Weighted Anderson clusters for the spin-(1, ½) Heisenberg cross-coupled ladder

Each cell n ∈ ℤ has spins aₙ and bₙ of lengths 1 and ½ (ħ = 1), and

H = Σₙ [aₙ·aₙ₊₁ + bₙ·bₙ₊₁ + aₙ·bₙ + aₙ·bₙ₊₁ + bₙ·aₙ₊₁].

Bound the ground-state energy per cell, e, by sharing each coupling among its copies in a finite cluster, equally and then optimally.

Gaps come from the printed, rounded bounds.

If the translates of K add up to H, then e is at least K's lowest level. All bounds are verified and rounded outwards. On the consecutive sites b₁, a₂, b₂, a₃, b₃, a₄ (written b₁…a₄), equal shares give

K = (1/2) (a₂·a₃ + a₃·a₄ + b₁·b₂ + b₂·b₃ + a₂·b₂ + a₃·b₃) + a₂·b₃ + (1/3) (b₁·a₂ + b₂·a₃ + b₃·a₄).

The sectors of K begin at −2.8143 for total spin ½ (13 multiplets), −2.262 for 3/2 (17), −1.281 for 5/2 (12), 0.187 for 7/2 (5) and 2.75 for 9/2 (1). So e ≥ −2.815.

The lowest multiplet has ⟨a₂·a₃⟩ = −1.25 and ⟨a₃·a₄⟩ = −1.60; ⟨b₁·b₂⟩ = −0.62 and ⟨b₂·b₃⟩ = −0.20; ⟨a₂·b₂⟩ = 0.382 and ⟨a₃·b₃⟩ = 0.426; ⟨b₁·a₂⟩ = −0.476, ⟨b₂·a₃⟩ = −0.453 and ⟨b₃·a₄⟩ = −0.432. To first order, moving part of a positive coupling to a copy with a higher mean raises the level, though the joint optimum need not follow this for every copy. Optimizing and rounding gives

K = 0.52 a₂·a₃ + 0.48 a₃·a₄ + b₂·b₃ + 0.65 a₂·b₂ + 0.35 a₃·b₃ + a₂·b₃ + 0.41 b₂·a₃ + 0.59 b₃·a₄.

The sectors of K begin at −2.6815 for total spin ½, −2.6815 for 3/2, −1.683 for 5/2, −0.169 for 7/2 and 2.75 for 9/2. So e ≥ −2.682. These shares leave b₁ out altogether.

Matrix-product states of bond dimension χ give e ≤ −2.090 (χ = 2), −2.272 (χ = 4), −2.319 (χ = 8), −2.325 (χ = 16), −2.327 (χ = 32) and −2.328 (χ = 48). For 9 of the 14 clusters tried, picked by their results, the table has the lower bound with equal shares, that level's total spin, and the bound with optimized shares. A gap is the distance to −2.328 as a fraction of |e| ≈ 2.328.

cluster | spins | states | equal shares | total spin | gap | optimized | gap | time
a₁…b₂ | 4 | 36 | −3.25 | 0 | 40% | −3.25 | 40% | 0.01 s
a₁…a₃ | 5 | 108 | −2.69301 | 1 | 16% | −2.682 | 15% | 0.03 s
a₁…b₃ | 6 | 216 | −2.5 | 3/2 | 7.4% | −2.5 | 7.4% | 0.03 s
b₁…b₄ | 7 | 432 | −2.555 | 1 | 9.8% | −2.5 | 7.4% | 0.2 s
a₁…b₄ | 8 | 1296 | −2.561 | 0 | 10% | −2.50001 | 7.4% | 0.8 s
a₁…a₅ | 9 | 3888 | −2.486 | 1 | 6.8% | −2.439 | 4.8% | 2 s
a₁…b₅ | 10 | 7776 | −2.430 | 3/2 | 4.4% | −2.399 | 3.0% | 4 s
b₁…a₆ | 10 | 7776 | −2.540 | ½ | 9.1% | −2.439 | 4.8% | 4 s
b₁…b₆ | 11 | 15552 | −2.462 | 1 | 5.8% | −2.399 | 3.0% | 9 s

So −2.399 ≤ e ≤ −2.328. The lower bound comes from the row a₁…b₅, by a separate certificate that is not printed.

On a₁…b₅, the rounded shares below, listed from left to right, prove e ≥ −2.39901. This cluster's −2.399 in the table above uses the shares before rounding. At the optimum, some state of the lowest level gives all copies of a term one mean. The means are uncertified.

term | copies' means at equal shares | new shares | common mean at the optimum | trial state
aₙ·aₙ₊₁ | −1.39, −1.22, −1.22, −1.39 | 0.17, 0.33, 0.33, 0.17 | −1.288 | −1.257
bₙ·bₙ₊₁ | −0.35, −0.30, −0.30, −0.35 | 0.17, 0.33, 0.33, 0.17 | −0.322 | −0.314
aₙ·bₙ | 0.50, 0.50, 0.50, 0.50, 0.50 | 0.15, 0.14, 0.09, 0.47, 0.15 | 0.500 | 0.500
aₙ·bₙ₊₁ | −0.69, −0.61, −0.61, −0.69 | 0.17, 0.33, 0.33, 0.17 | −0.644 | −0.628
bₙ·aₙ₊₁ | −0.69, −0.61, −0.61, −0.69 | 0.17, 0.33, 0.33, 0.17 | −0.644 | −0.628

Periodic rings have the uncertified energies per cell −2.5000 for 4 cells (below [−2.399, −2.328]), −1.9865 for 5 (above) and −2.3988 for 6 (inside).

With coupling J on bₙ·aₙ₊₁, the cluster b₁…a₄ has these rounded best shares. The upper bounds use χ ≤ 16.

J | equal-share bound | shares of aₙ·aₙ₊₁ | bₙ·bₙ₊₁ | aₙ·bₙ | bₙ·aₙ₊₁ | e ≥ | e ≤
0.25 | −2.676 | 0.6, 0.4 | 0.1, 0.9 | 0.3, 0.7 | −0.1, 0.25, 0.1 | −2.381 | −1.975
0.5 | −2.680 | 0.5, 0.5 | 0, 1 | 0.5, 0.5 | 0, 0.25, 0.25 | −2.452 | −2.060
1.5 | −3.102 | 0.5, 0.5 | 0, 1 | 0.5, 0.5 | 0, 0.5, 1 | −3 | −2.675
2 | −3.464 | 0.5, 0.5 | 0, 1 | −0.2, 1.2 | 0.1, 0.7, 1.2 | −3.376 | −3.077